A waveguide of width 5 with one bulge

x | 0 | 3 | 6 | 8 | 10 | 13 | 17
ceiling | 5 | 5 | 6 | 5 | 3 | 1 | 4
floor | 0 | −1 | −2 | −1 | 0 | −2 | −1

Two hard walls run straight between these heights, and level beyond them. Bound the eigenvalues λₙ of −∇² below the continuum.

Bounds are rounded outwards (lower ones down, upper ones up). Gaps and percentages come from the printed numbers.

The continuum's edge is π²/25 = 0.3947842. A cross-section of width w costs at least V = π²/w², so the lowest level of −f″ + Vf is a lower bound. Trial states f(x) times the local transverse ground state instead see W = V + (π²(a² + ab + b²)/3 + (a − b)²/4)/w², where a and b are the floor's and ceiling's slopes. So every level of −f″ + Wf is an upper bound (Born–Huang).

x | w | a, b | Ww²
0 to 3 | 5 to 6 | −1/3, 0 | 28π²/27 + 1/36 = 10.26
3 to 6 | 6 to 8 | −1/3, 1/3 | 28π²/27 + 1/9 = 10.35
6 to 8 | 8 to 6 | 1/2, −1/2 | 13π²/12 + 1/4 = 10.94
8 to 10 | 6 to 3 | 1/2, −1 | 5π²/4 + 9/16 = 12.90
10 to 13 | 3 | −2/3, −2/3 | 13π²/9 = 14.26
13 to 17 | 3 to 5 | 1/4, 3/4 | 61π²/48 + 1/16 = 12.61

At the energy edge − κ², the solution that decays on the left starts with f′/f = κ. By Sturm, a level lies lower exactly if f has a node or ends with f′/f < −κ. In unit steps, integrate with each step's least V at κ = 0.36, and with its largest W at κ = 0.22. The integration carries unrounded values.

to x | w there | least V | f′/f | largest W | f′/f
1 | 16/3 | 0.347 | 0.326 | 0.411 | 0.233
2 | 17/3 | 0.307 | 0.278 | 0.361 | 0.201
3 | 6 | 0.274 | 0.225 | 0.320 | 0.144
4 | 20/3 | 0.222 | 0.147 | 0.287 | 0.073
5 | 22/3 | 0.184 | 0.055 | 0.233 | −0.042
6 | 8 | 0.154 | −0.057 | 0.192 | −0.213
7 | 7 | 0.154 | −0.183 | 0.223 | −0.440
8 | 6 | 0.201 | −0.305 | 0.304 | −0.871
9 | 9/2 | 0.274 | −0.426 | 0.637 | −2.957
10 | 3 | 0.487 | −0.364 | 1.433 | node
11 | 3 | 1.097 | 0.414 | 1.584 | –
12 | 3 | 1.097 | 0.808 | 1.584 | –
13 | 3 | 1.097 | 0.894 | 1.584 | –
14 | 7/2 | 0.806 | 0.769 | 1.401 | –
15 | 4 | 0.617 | 0.642 | 1.029 | –
16 | 9/2 | 0.487 | 0.531 | 0.788 | –
17 | 5 | 0.395 | 0.434 | 0.622 | –

The first ends above −0.36 with no node, so no level is below 0.2651. The second has a node, so λ₁ ≤ 0.3464. These and finer steps give these levels, where with V only the first is a bound:

step | levels with V | with W
1 | 0.2713 | 0.3412
1/4 | 0.2881 | 0.3188
1/32 | 0.2935 | 0.3129

Cutting off a lead 1.5 widths down with a Robin wall of coefficient κ leaves a tail that costs at least its threshold minus κ². So λₙ is at least the smaller of that and the cut region's n-th level, which finite elements bound by Lehmann–Goerisch. The same functions, with tails that decay at the rate κ, give upper bounds. Binding is the edge minus the upper bound.

n | κ | lower | upper | binding/edge | gap/binding
1 | 0.2944 | 0.308067 | 0.308069 | 22.0% | 0.0023%

Neumann cuts at x = 0 and 17 leave level 2 at or above 0.5001, so exactly one level lies below the edge. Of the binding energy of λ₁, in steps of 1/32, V gives 117%, and W gives 94%.